Three protons and seven neutrons in the 0g9/2 shell with J = 0 and J = 2 pairing: bounds on the lowest I = 2, T = 2 level

Three protons and seven neutrons occupy one j = 9/2 orbit, a finite basis of 20 states, as in the simplest model of ⁹⁰Tc on a ⁸⁰Zr core. In MeV,
H = −n₀ − n₂,
where n_J counts the pairs of angular momentum J = 0, …, 9 (isospin 1 for even J, 0 for odd). Bound E, the lowest of the 36 levels with total spin I = 2 and isospin T = 2.

Bounds are rounded outwards (lower ones down, upper ones up), and the certificate's collected terms down. Gaps and percentages come from the printed numbers.

⟨H⟩ depends only on the mean n_J ≥ 0, so minimizing it under any conditions that every state obeys bounds E from below. There are 10·9/2 = 45 pairs, so E ≥ 45·(−1) = −45. Written as a sum over pairs, T² fixes Y = n₀ + n₂ + n₄ + n₆ + n₈ at T(T + 1)/2 + 3·10·8/8 = 33. Likewise I² fixes X = 2 n₁ + 6 n₂ + 12 n₃ + 20 n₄ + 30 n₅ + 42 n₆ + 56 n₇ + 72 n₈ + 90 n₉ at I(I + 1) + 10·8·j(j + 1) = 6 + 1980 = 1986. These sum rules give −22.28, at n₂ = 245/11, n₈ = 118/11 and n₉ = 12.

The square of the rank-k multipole operator (k = 2, …, 9) can't be negative. Recoupled into pairs, it is G_k = 10 + 2 Σ R_k(J) n_J ≥ 0, with R_k(J) = −10(−1)^J{9/2 9/2 J; 9/2 9/2 k} (a 6j symbol). The isovector one (k ≥ 1) is G′_k = 30 + 2 (Σ_(J even) − 3 Σ_(J odd)) R_k(J) n_J ≥ 0. The SO(5) quasi-spin Casimir gives n₀ = [(10 − v)(16 − v)/4 + t(t + 1) − 6]/10 at seniority v and reduced isospin t. State counting allows (v, t) = (2, 1), (4, 2), (4, 1), (6, 2), (6, 1) and (6, 0), with n₀ = 12/5, 9/5, 7/5, 1, 3/5 and 2/5, so 2/5 ≤ n₀ ≤ 12/5.

Of these 19 inequalities the minimum violates six. Each step imposes the violated one that raises the bound most. Only the closest runners-up are named, and bounds come from the unrounded minima.
1. G₉ = 10 − (92378 n₀ − 75582 n₁ + 50388 n₂ − 27132 n₃ + 11628 n₄ − 3876 n₅ + 969 n₆ − 171 n₇ + 19 n₈ − n₉)/46189 is −14.3 there. Imposing G₉ ≥ 0 gives E ≥ −16.11, at n₁ ≈ 4.63, n₂ ≈ 16.10, n₈ ≈ 16.90 and n₉ ≈ 7.37. In its place, G′₁ (which was −58) would give −16.81, G₃ (which was −9.0) would give −18.94 and G′₃ (which was −17) would give −19.50.
2. G₃ = 10 − (6006 n₀ + 4550 n₁ + 2093 n₂ − 555 n₃ − 2429 n₄ − 2709 n₅ − 1120 n₆ + 1568 n₇ + 2940 n₈ − 1764 n₉)/3003 is −20 there. Imposing G₃ ≥ 0 gives E ≥ −12.93, at n₁ ≈ 2.67, n₂ ≈ 12.92, n₆ ≈ 12.74, n₈ ≈ 7.34 and n₉ ≈ 9.33. In its place, G′₉ (which was −10) would give −13.75, G₆ (which was −7.0) would give −15.20 and G′₄ (which was −6.3) would give −15.59.
3. G₆ = 10 + (858 n₀ + 130 n₁ − 416 n₂ − 160 n₃ + 328 n₄ + 104 n₅ − 365 n₆ + 247 n₇ − 75 n₈ + 9 n₉)/429 is −13.6 there. Imposing G₆ ≥ 0 gives E ≥ −11.50, at n₁ ≈ 2.67, n₂ ≈ 11.49, n₄ ≈ 6.93, n₆ ≈ 3.87, n₈ ≈ 10.70 and n₉ ≈ 9.33. In its place, G′₁ (which was −20) would give −11.90.
4. G′₁ = 30 − (198 n₀ − 570 n₁ + 174 n₂ − 450 n₃ + 118 n₄ − 234 n₅ + 30 n₆ + 78 n₇ − 90 n₈ + 486 n₉)/99 is −20.3 there. Imposing G′₁ ≥ 0 gives E ≥ −10.75, at n₁ ≈ 1.79, n₂ ≈ 10.74, n₄ ≈ 5.60, n₅ ≈ 3.39, n₆ ≈ 3.63, n₈ ≈ 13.02 and n₉ ≈ 6.82. In its place, G₈ (which was −3.4) would give −11.01.
5. Imposing n₀ ≥ 2/5 gives E ≥ −10.58, at n₀ = 2/5, n₁ ≈ 1.84, n₂ ≈ 10.18, n₄ ≈ 5.07, n₅ ≈ 3.32, n₆ ≈ 4.85, n₈ ≈ 12.51 and n₉ ≈ 6.84.
Now all 19 hold. For a certificate, subtract the conditions with rounded multipliers, collect terms, and give all 45 pairs the lowest coefficient:
H ≥ H − 0.409 G₉ − 0.2396 G₃ − 0.1048 G₆ − 0.03676 G′₁ − 0.4216 (n₀ − 2/5) − 0.3023 (Y − 33) − 0.006671 (X − 1986)
≥ 14.7563 − 0.5628 n₀ − 0.5630 n₁ − 0.5630 n₂ − 0.4926 n₃ − 0.5629 n₄ − 0.5629 n₅ − 0.5630 n₆ − 0.2814 n₇ − 0.5630 n₈ − 0.5629 n₉
≥ 14.7563 − 45·0.5630 ≥ −10.58.
Leaving out one group at a time, the linear program falls to −16.69 without the odd-rank G_k, to −11.63 without the even-rank G_k, to −11.01 without the G′_k and to −10.75 without seniority.

Trial states in this sector bound E from above. One of greatest G₂, with n_J ≈ 1.23, 0.80, 5.54, 2.26, 6.86, 1.77, 7.64, 2.28, 11.74, 4.89, gives E ≤ −6.76. The best I = 2, T = 2 vector in 858 determinants (0.1 s), with n_J ≈ 1.28, 0.73, 5.75, 1.99, 6.26, 2.07, 7.92, 2.69, 11.79, 4.52, gives E ≤ −7.03. The best vector's excess of 3.55 MeV over −10.58 comes from the certificate's terms (multiplier times value in the unrounded state), led by 0.409·1.96 for G₉ (23%), 0.2816·2.69 for n₇ (21%), 0.2396·2.29 for G₃ (15%), 0.1048·4.60 for G₆ (14%) and 0.03676·12.0 for G′₁ (12%).

For O of the form a†a†a† (T1) or a†a†a (T2), the three-body terms of O†O + OO† ≥ 0 cancel, which leaves 49 matrix conditions on the n_J, of size ≤ 10. Step 5 violates 28, above all T2 at rank 11/2 and isospin 1/2. That one implies −30 n₀ + 54 n₁ − 34 n₂ + 152 n₃ − n₄ + 36 n₅ + 2 n₆ + 19 n₇ + 12 n₈ − 40 n₉ ≥ 0, where step 5 has −258, and this cut alone gives −10.33. With all 49, a minimum (uncertified) has n_J ≈ 0.79, 1.19, 7.35, 1.57, 6.05, 2.00, 7.00, 1.68, 11.81, 5.57.
conditions | E ≥ | gap | time
sum rules | −22.28 | 580% | <1 ms
linear program | −10.58 | 135% | 2 ms
+ T1 | −9.87 | 108% | 20 ms
+ T2 | −8.14 | 42% | 50 ms
Gaps to the upper bound are shares of the 2.63 MeV of binding below −4.40, the mean energy of all T = 2 states. So −8.14 ≤ E ≤ −7.03 MeV, with the lower bound from the T2 row, whose own certificate isn't printed.

Adding ⟨H⟩ ≤ −7.03 and extremizing each n_J encloses its mean in the true lowest state.
J | linear program | + T1, T2
0 | 0.40 to 2.40 | 0.40 to 2.40
1 | 0.00 to 3.27 | 0.14 to 2.10
2 | 4.63 to 10.18 | 4.63 to 7.64
3 | 0.00 to 6.54 | 0.35 to 3.53
4 | 0.58 to 11.42 | 4.27 to 8.27
5 | 0.00 to 7.84 | 0.69 to 4.66
6 | 1.23 to 17.95 | 5.80 to 12.28
7 | 0.00 to 9.95 | 1.25 to 5.54
8 | 6.24 to 15.77 | 9.32 to 13.24
9 | 0.27 to 7.39 | 2.46 to 5.78
An average state of this isospin has n₂ = 11/3, so the lowest one has at least 1.2 times as many J = 2 pairs.